²²Na in the d5/2–s1/2 shell model with a surface delta force

²²Na is modelled as three protons and three neutrons outside an inert ¹⁶O core, in the finite basis of the orbits 0d5/2 and 1s1/2 at ε = 0 and 0.9 MeV. They interact only through the surface delta force −4πA δ(Ω₁₂), with all radial integrals set to 1 and A = 0.5 MeV for pairs of isospin 0 and 0.7 MeV for isospin 1. Bound the ground-state energy E, the lowest of 388 levels.

After allowing for any numerical error, bounds are rounded outwards (lower ones down, upper ones up). Gaps come from the printed numbers.

Diagonal elements of the interaction V, in MeV:
d5/2–d5/2, J = 0…5: −2.10, −0.81, −0.48, −0.46, −0.20, −0.71
d5/2–s1/2, J = 2, 3: −0.40, −1.00 (T = 0) and −0.84, 0 (T = 1)
s1/2–s1/2, J = 0, 1: −0.70, −0.50
Between J = 0 pairs in d5/2, s1/2, V ≈ [−2.10, −1.21; −1.21, −0.70].

Average over all determinants of protons (d5/2)³, neutrons (d5/2)³. Pair counts times means of the unrounded V, isospin 0 then 1, are 5.25·(−0.642857) + 9.75·(−0.420000) for d5/2–d5/2. With Σε = 0, this centroid gives E ≤ −7.46.

H is the sum over 15 pairs of V + (ε₁ + ε₂)/5, whose lowest eigenvalues, with their (J, T), are at least −2.719 (0, 1), −1.327 (3, 0), −1.212 (2, 1) and −1.159 (1, 0). So E ≥ 15·(−2.719) ≥ −40.79. By Yang's bound one pair state holds at most 6·12/(2·16) = 9/4 pairs, so filling the multiplets gives E ≥ (27/4)·(−2.719) + (33/4)·(−1.327) ≥ −29.31.

Minimizing ⟨H⟩ over two-body density matrices that obey necessary conditions gives a lower bound. Coupled to good angular momentum, the matrix has 16 entries. D, Q and G require ⟨O†O⟩ ≥ 0 for O = aa, a†a† and a†a, and T1 and T2 require ⟨O†O + OO†⟩ ≥ 0 for a†a†a† and a†a†a, in blocks labelled by the rank and isospin of O. Where a row's optimum clearly violates a block not yet imposed, one is named.
conditions | blocks, largest size | E ≥ | gap | violated eigenvalue | time
D | 8, 2 | −40.78 | 451% | G(1, 0): −1.6 | 10 ms
DQ | 16, 2 | −40.78 | 451% | G(1, 0): −1.6 | 20 ms
DG | 20, 3 | −17.03 | 58% | T2(3/2, 1/2): −0.13 | 20 ms
DQG | 28, 3 | −17.03 | 58% | T2(3/2, 1/2): −0.13 | 30 ms
+T1 | 40, 6 | −16.94 | 57% | T2(3/2, 1/2): −0.13 | 50 ms
+T2 | 55, 18 | −14.99 | 24% | – | 0.1 s
From above, Hartree–Fock (90 ms) gives −11.38 and diagonalization (388 states, 20 ms) gives −13.51. So −14.99 ≤ E ≤ −13.51 MeV, with the lower bound from the +T2 row, whose own certificate isn't printed. Gaps to that upper bound are shares of 6.05 MeV, the trial state's gain below the centroid.

In the trial state, the DQG certificate's squares make up its gap of 3.52 MeV (G 85%, D 15%). Of its 12 G blocks, these matter most. Listed, from unrounded values, are the lowest eigenvalue at the DQ optimum, the MeV lost if the block is dropped, its squares' value in the trial state, and the main transitions in its leading square.
block | eigenvalue | loss | value | transitions
(0, 1) | 0.83 | 2.9 | 1.07 | 74% d5/2→d5/2, 26% s1/2→s1/2
(1, 0) | −1.59 | 2.4 | 0.06 | 100% d5/2→d5/2
(3, 0) | −1.59 | 1.7 | 0.40 | 44% s1/2→d5/2, 30% d5/2→s1/2, 26% d5/2→d5/2
(3, 1) | −0.26 | 0.78 | 0.84 | 38% s1/2→d5/2, 38% d5/2→d5/2, 24% d5/2→s1/2
(1, 1) | −0.26 | 0.27 | 0.52 | 51% d5/2→d5/2, 49% s1/2→s1/2
(5, 0) | −1.59 | 0.056 | 0.08 | 100% d5/2→d5/2

The orbits' occupations (uncertified), and the number of pairs in the fullest J = 0 isotriplet, with I the total spin:
optimum | d5/2 | s1/2 | pairs | ⟨I²⟩
DQ | 4.76 | 1.24 | 15.00 | −170.4
DQG | 4.80 | 1.20 | 2.95 | 0.0
+T1 | 4.96 | 1.04 | 2.97 | 0.0
+T2 | 5.22 | 0.78 | 2.54 | 0.2
Hartree–Fock | 5.06 | 0.94 | 0.88 | 13.8
diagonalization | 5.07 | 0.93 | 2.19 | 0

Neighbouring nuclei, with the same H, have these two lower bounds and upper bound:
nucleus | DQG | +T2, proton number fixed exactly | E ≤
²⁰Na | −8.44 | −6.56 | −5.52
²¹Na | −13.03 | −11.45 | −10.01
²²Na | −17.03 | −14.89 | −13.51
²³Na | −20.37 | −17.70 | −16.16
²⁴Na | −23.57 | −20.27 | −17.78
For ²²Na itself, fixing the proton number sharpens the result to E ≥ −14.89 MeV. Removing a neutron from ²²Na changes E by 2.06 to 4.88 MeV. E(²¹Na) + E(²³Na) − 2E(²²Na) is between −2.13 and 3.61, which leaves its sign open.